Borromean windows of AAABB and its parts, in Gaussian wells

Particles move in the three-dimensional continuum at zero total momentum, with H = Σkᵢpᵢ² + gΣxᵢⱼ v(rᵢⱼ), p = −i∇ and v(r) = −exp(−r²). Here k = ħ²/2m is 1 for A and 1 for B, and x is 0.8 for AA, 1 for AB and 0 for BB. Like particles are bosons. For AAA, AAB, ABB, AAAB, AABB and AAABB, numbered as written, bound the critical g above which H has negative spectrum. Which can be bound while none of their parts is?

Bounds are rounded outwards (lower ones down, upper ones up), which can only narrow a proved window. The table's ratios come from the printed bounds, and are also rounded outwards.

Counting nodes at zero energy shows that p² + gv first binds at g₀ ∈ [2.684, 2.6841]. So a pair binds at g₀(kᵢ + kⱼ)/x, which is in [6.710, 6.711] for AA and [5.368, 5.369] for AB.
If the kinetic energy T is at least Σaᵢⱼpᵢⱼ², with each pᵢⱼ conjugate to rᵢⱼ, then H ≥ 0 for g ≤ g₀ min(a/x). The naive shares (kᵢ + kⱼ)/(number of bodies − 1) drop each pair's overall motion, and Hall and Post's (kᵢ + kⱼ)(mᵢ + mⱼ)/Σm do not. Better still, take a simplex with squared edges Dᵢⱼ, put (Dⱼₗ − Dᵢₗ)/2Dᵢⱼ of each spectator's pₗ into pᵢⱼ, match T whenever pᵢ = −pⱼ and the rest vanish, and tune D until a is nearly proportional to x. Shares and their equations are exact rationals, used unrounded, and decimals of a/x are rounded down. In the other direction, a trial state has negative energy above g = ⟨T⟩/⟨−Σxv⟩.

AAA. For AA, the naive a/x = 5/4 gives 3.355, and Hall and Post's 5/3 gives 4.473. A Gaussian with ⟨r²⟩ ≈ 3.00 has ⟨T⟩ ≤ 3.001 and ⟨Σxv⟩ ≤ −0.4618, so its energy is negative from g = 6.499.

AAB. For AA and AB, the naive a/x = (5/4, 1) gives 2.684, and Hall and Post's (5/3, 4/3) gives 3.578. Edges D₁₂ = 23 and D₁₃ = 21 give p₁₂ = (p₁ − p₂)/2 and p₁₃ = (p₁ − p₃)/2 − (1/21)p₂. Matching needs
a₁₂ + 0.5998 a₁₃ ≈ 2
(1/4) a₁₂ + 1.2046 a₁₃ ≈ 2
so T ≈ 1.147 p₁₂² + 1.422 (p₁₃² + p₂₃²). Now a/x ≥ (1.433, 1.422), and nothing binds up to 3.816. A Gaussian with ⟨r²⟩ ≈ (3.19, 2.93) has ⟨T⟩ ≤ 2.991 and ⟨Σxv⟩ ≤ −0.5382, so its energy is negative from g = 5.558.

ABB. For AB, the naive a/x = 1 gives 2.684, and Hall and Post's 4/3 gives 3.578. Edges D₁₂ = 26 and D₂₃ = 38 give p₁₂ = (p₁ − p₂)/2 + (3/13)p₃ and p₂₃ = (p₂ − p₃)/2. Matching needs
(725/676) a₁₂ + (1/4) a₂₃ = 2
(361/338) a₁₂ + a₂₃ = 2
so T = (676/363) (p₁₂² + p₁₃²) + (4/363) p₂₃². Now a/x ≥ 1.862, and nothing binds up to 4.997. A Gaussian with ⟨r²⟩ ≈ (3.00, 4.39) has ⟨T⟩ ≤ 2.800 and ⟨Σxv⟩ ≤ −0.3849, so its energy is negative from g = 7.275.

AAAB. For AA and AB, the naive a/x = (5/6, 2/3) gives 1.789, and Hall and Post's (5/4, 1) gives 2.684. Edges D₁₂ = 11 and D₁₄ = 10 give p₁₂ = (p₁ − p₂)/2 and p₁₄ = (p₁ − p₄)/2 − (1/20)(p₂ + p₃). Matching needs
(3/2) a₁₂ + (121/200) a₁₄ = 2
(1/2) a₁₂ + (281/200) a₁₄ = 2
so T = (320/361) (p₁₂² + p₁₃² + p₂₃²) + (400/361) (p₁₄² + p₂₄² + p₃₄²). Now a/x ≥ (1.108, 1.108), and nothing binds up to 2.973. A Gaussian with ⟨r²⟩ ≈ (3.15, 2.89) has ⟨T⟩ ≤ 4.483 and ⟨Σxv⟩ ≤ −1.037, so its energy is negative from g = 4.324.

AABB. For AA and AB, the naive a/x = (5/6, 2/3) gives 1.789, and Hall and Post's (5/4, 1) gives 2.684. Edges D₁₂ = 43, D₁₃ = 47 and D₃₄ = 60 give p₁₂ = (p₁ − p₂)/2, p₁₃ = (p₁ − p₃)/2 + (2/47)p₂ + (13/94)p₄ and p₃₄ = (p₃ − p₄)/2. Matching needs
a₁₂ + 0.8370 a₁₃ ≈ 2
(1/4) a₁₂ + 1.4344 a₁₃ + (1/4) a₃₄ ≈ 2
1.6297 a₁₃ + a₃₄ ≈ 2
so T ≈ 0.9763 p₁₂² + 1.223 (p₁₃² + p₁₄² + p₂₃² + p₂₄²) + 0.006920 p₃₄². Now a/x ≥ (1.220, 1.222), and nothing binds up to 3.274. A Gaussian with ⟨r²⟩ ≈ (2.81, 3.04, 3.88) has ⟨T⟩ ≤ 4.403 and ⟨Σxv⟩ ≤ −0.9230, so its energy is negative from g = 4.771.

AAABB. For AA and AB, the naive a/x = (5/8, 1/2) gives 1.342, and Hall and Post's (1, 4/5) gives 2.147. Edges D₁₂ = 46, D₁₄ = 48 and D₄₅ = 57 give p₁₂ = (p₁ − p₂)/2, p₁₄ = (p₁ − p₄)/2 + (1/48)(p₂ + p₃) + (3/32)p₅ and p₄₅ = (p₄ − p₅)/2. Matching needs
(3/2) a₁₂ + 0.9184 a₁₄ ≈ 2
(1/2) a₁₂ + 1.7182 a₁₄ + (1/4) a₄₅ ≈ 2
2.1152 a₁₄ + a₄₅ ≈ 2
so T ≈ 0.7557 (p₁₂² + p₁₃² + p₂₃²) + 0.9435 (p₁₄² + p₁₅² + p₂₄² + p₂₅² + p₃₄² + p₃₅²) + 0.004341 p₄₅². Now a/x ≥ (0.9445, 0.9434), and nothing binds up to 2.532. A Gaussian with ⟨r²⟩ ≈ (2.92, 3.03, 3.60) has ⟨T⟩ ≤ 5.948 and ⟨Σxv⟩ ≤ −1.616, so its energy is negative from g = 3.681.

Sums of correlated Gaussians (their number and time in brackets) give upper bounds. The last column is the critical g relative to the g at which one of the cluster's pairs first binds, so it is at most 1.
cluster | critical g ≥ | ≤, small basis | ≤, large basis | ratio
AAA | 4.473 | 5.332 (8, 0.3 s) | 5.327 (32, 2.7 s) | [0.666, 0.794]
AAB | 3.816 | 4.569 (8, 0.2 s) | 4.544 (32, 1.5 s) | [0.710, 0.847]
ABB | 4.997 | 5.381 (8, 0.1 s) | 5.329 (32, 0.8 s) | [0.930, 0.993]
AAAB | 2.973 | 3.768 (6, 0.4 s) | 3.748 (28, 3.0 s) | [0.553, 0.699]
AABB | 3.274 | 4.067 (10, 0.5 s) | 4.057 (48, 8.2 s) | [0.609, 0.756]
AAABB | 2.532 | 3.277 (6, 0.7 s) | 3.265 (28, 19 s) | [0.471, 0.609]
AAA is bound with no bound part for 5.327 < g ≤ 6.710. AAB is bound with no bound part for 4.544 < g ≤ 5.368. ABB is bound with no bound part for 5.329 < g ≤ 5.368. AAAB is bound with no bound part for 3.748 < g ≤ 3.816. AABB has negative spectrum before any pair does, but AAB is only excluded up to 3.816, so which of them binds first is undecided. AAABB has negative spectrum before any pair does, but AAAB is only excluded up to 2.973, so which of them binds first is undecided.